Bazley's bounds for two charged anyons with statistics parameter 3/4 in a trap

Two anyons in a plane gain the phase exp(iπα), α = 3/4, on exchange, and their wavefunction vanishes at contact. They have H = ½(p₁² + p₂² + r₁² + r₂²) + V in oscillator units, with V = 0.8/r at distance r. E is the second level with relative angular momentum −2 + α and an unexcited centre of mass.

Bounds are rounded outwards (lower ones down, upper ones up). Gaps and other percentages come from the printed numbers.

Write the state as f(r) times the free r^(5/4) exp(−r²/4). On f, H = 13/4 + K + V, and means ⟨…⟩ have the weight r^(7/2) exp(−r²/2). Here Krᵏ = k rᵏ − k(k + 5/2) rᵏ⁻², so Kr² = −9 + 2r². ⟨Krᵏ⟩ = 0 and ⟨r⟩ = μ = √2 Γ(11/4)/Γ(9/4) ≈ 2.007553 give ⟨r⁻¹⟩ = (2/7)μ, ⟨r²⟩ = 9/2, ⟨r³⟩ = (11/2)μ, ⟨r⁴⟩ = 117/4 and ⟨r⁵⟩ = (165/4)μ.

K has eigenfunctions f₀ = 1 and f₁ = 1 − (2/9)r², at 0 and 2, and ⟨f₁²⟩ = ⟨1 − (4/9)r² + (4/81)r⁴⟩ = 1 − 2 + 13/9 = 4/9. If P projects on the first n, Schwarz's inequality gives Bazley's V ≥ P(PV⁻¹P)⁻¹P. K plus this smaller operator is an n × n matrix with all other levels untouched, so its levels are lower bounds. V⁻¹ = r/0.8 needs
⟨f₀|r|f₀⟩ = ⟨r⟩ = μ
⟨f₀|r|f₁⟩ = ⟨r − (2/9)r³⟩ = μ − (11/9)μ = −(2/9)μ
⟨f₁|r|f₁⟩ = ⟨r − (4/9)r³ + (4/81)r⁵⟩ = μ − (22/9)μ + (55/27)μ = (16/27)μ.
Normalized, V⁻¹ ≈ [[2.509, −0.8365], [−0.8365, 3.346]], which is inverted before rounding.
For n = 2, inverting and adding K gives [[0.435, 0.109], [0.109, 2.326]], with second eigenvalue 1.3805 + √(0.9455² + 0.109²) ≈ 2.332 < 4, so E − 13/4 ≥ 2.332.

From above, ⟨1/r − (2/9)r⟩ = (2/7)μ − (2/9)μ = (4/63)μ and ⟨1/r − (4/9)r + (4/81)r³⟩ = (2/7)μ − (4/9)μ + (22/81)μ = (64/567)μ give the Ritz matrix [[0.459, 0.153], [0.153, 2.408]], with second eigenvalue 1.4335 + √(0.9745² + 0.153²) ≈ 2.420. Here are the bounds on E − 13/4, with gaps relative to V's shift of this level, about 0.400.
n | lower | upper | gap
2 | 2.332 | 2.420 | 22%
3 | 2.371 | 2.405 | 8.5%
4 | 2.383 | 2.402 | 4.8%
8 | 2.3954 | 2.4002 | 1.2%
16 | 2.3986 | 2.4000 | 0.35%
32 | 2.39951 | 2.39991 | 0.10%
The last step divides the gap by 0.35/0.10 ≈ 3.5 ≈ 2^1.8, and 95% of the rest is the lower bound's, measured from the middle of the final enclosure. Even functions miss the cusp f′(0)/f(0) = 8/35. Inner projections and Rayleigh–Ritz on 6 powers of r, odd ones included (20 ms), give 2.399891785 ≤ E − 13/4 ≤ 2.399891879. Altogether 5.649891785 ≤ E ≤ 5.649891879.